Lower bounds from spin-reflection positivity for the heptatrienyl radical in the Hubbard model

The molecule is C₇H₉, with the SMILES [CH2]C=CC=CC=C. Its seven carbons, numbered in that order, have one π orbital each, and the six bonds are 1–2–…–7. The Hamiltonian is H = −t Σ hᵢⱼ + U Σ nᵢ↑nᵢ↓, where hᵢⱼ = Σσ (c†ᵢσ cⱼσ + h.c.) hops along a bond. Here t = 1 and U = 3, so energies are in units of t.

E(M) is the lowest energy of this finite lattice model with seven π electrons and Sᶻ = M, that is, with total spin at least M. We certify these energies and the spin gap.

Bounds are rounded outwards (lower ones down, upper ones up), unless marked ≈. Differences and percentages come from the printed numbers.

Atoms 1, 3, 5 and 7 form one sublattice, against three in the other, and we start from half the difference, M = 1/2. Exchange particles and holes for the down spins, with a sign on one sublattice. A state becomes a 35×35 matrix W, indexed by the occupations a of four up electrons and b of four down holes. H acts as L(W) = TW + WT + D∘W, where T is the spinless hopping, ∘ multiplies entries, and D(a, b) = 12 − 3a·b. The cross term is minus a Gram matrix.

Replacing a Hermitian W by |W| can't raise that term and changes no other, so some lowest state has W₀ ⪰ 0 (Lieb). If W ≻ 0 and L(W) ⪰ eW, then E(1/2) tr(W₀W) = tr(W₀L(W)) ≥ e tr(W₀W). This matrix form of Barta's bound needs only 35×35 factorizations for 1,225 amplitudes. The Hückel levels are ±1.848, ±1.414, ±0.765 and 0. W = 1 has L(W) = 2T, so the lowest four give e ≈ 2×(−4.027) = −8.054. The best determinant found gives −3.62609 and a converged Lanczos vector −4.30620. Errors below are measured from the latter, as shares of the correlation energy between the two, 0.68011.

The matrix exp(−βT) is a projected spin-density-wave state, and multiplying its entries by exp(−gD), a Gutzwiller factor, keeps it positive. With tr W² = 1 and δ = 10⁻⁷ added to the diagonal, the largest e and the Rayleigh quotient bracket E(1/2) (a dash is below −100):

β | g = 0 | g = 0.05 | g = 0.1 | g = 0.2 | g = 0.3
0.3 | [−5.6, −2.9] | [−5.8, −2.7] | [−6.1, −2.4] | [−6.5, −1.9] | [−6.8, −1.5]
0.5 | [−5.5, −3.69] | [−4.98, −3.56] | [−5.24, −3.36] | [−5.8, −2.8] | [−6.2, −2.2]
0.7 | [−19, −3.86] | [−7.2, −3.92] | [−4.77, −3.85] | [−5.27, −3.46] | [−5.8, −2.8]
1.5 | [–, −3.42] | [−32, −3.83] | [−12.6, −4.10] | [−4.82, −4.207] | [−5.10, −3.87]
3 | [–, −3.0] | [−46, −3.56] | [−21, −3.91] | [−11.5, −4.19] | [−8.9, −4.00]
10 | [–, −2.9] | [−87, −3.48] | [−45, −3.83] | [−22, −4.13] | [−14.2, −3.98]

The best lower bound here, at β = 0.7 and g = 0.1, errs by 68%, and the best upper bound, at β = 1.5 and g = 0.2, by 15%. Lanczos vectors grown from W = 1 needn't be positive, so δ is tuned for their lower bounds.

steps | least eigenvalue of W | δ | E(1/2) ≥ | error | E(1/2) ≤ | error
4 | −0.01 | 0.1 | −4.97 | 98% | −3.881 | 63%
8 | −0.001 | 0.1 | −4.88 | 84% | −4.281 | 3.7%
12 | −2×10⁻⁴ | 0.01 | −4.43 | 18% | −4.30571 | 0.072%
16 | 4×10⁻⁴ | 3×10⁻⁴ | −4.319 | 1.9% | −4.30619 | 0.0015%

After 51 Lanczos steps, W's eigenvalues begin 0.866, 0.274, 0.243, 0.184 and 0.165. With δ = 10⁻⁷ it proves −4.30621 ≤ E(1/2) ≤ −4.30620, in 0.03 s. Other sectors go the same way.

M | size of W | free electrons | E(M) ≥ | E(M) ≤ | E(M) − E(M − 1)
1/2 | 35 | −8.054 | −4.3063 | −4.3062 | –
3/2 | 21 | −6.524 | −3.4467 | −3.4466 | [0.8595, 0.8597]
5/2 | 7 | −3.696 | −1.9052 | −1.9051 | [1.5414, 1.5416]
7/2 | 1 | 0.000 | 0.0000 | 0.0000 | [1.9051, 1.9052]

So the ground state is a doublet, and the lowest state of higher spin is 0.8595 to 0.8597 above it, against 1.530 for free electrons.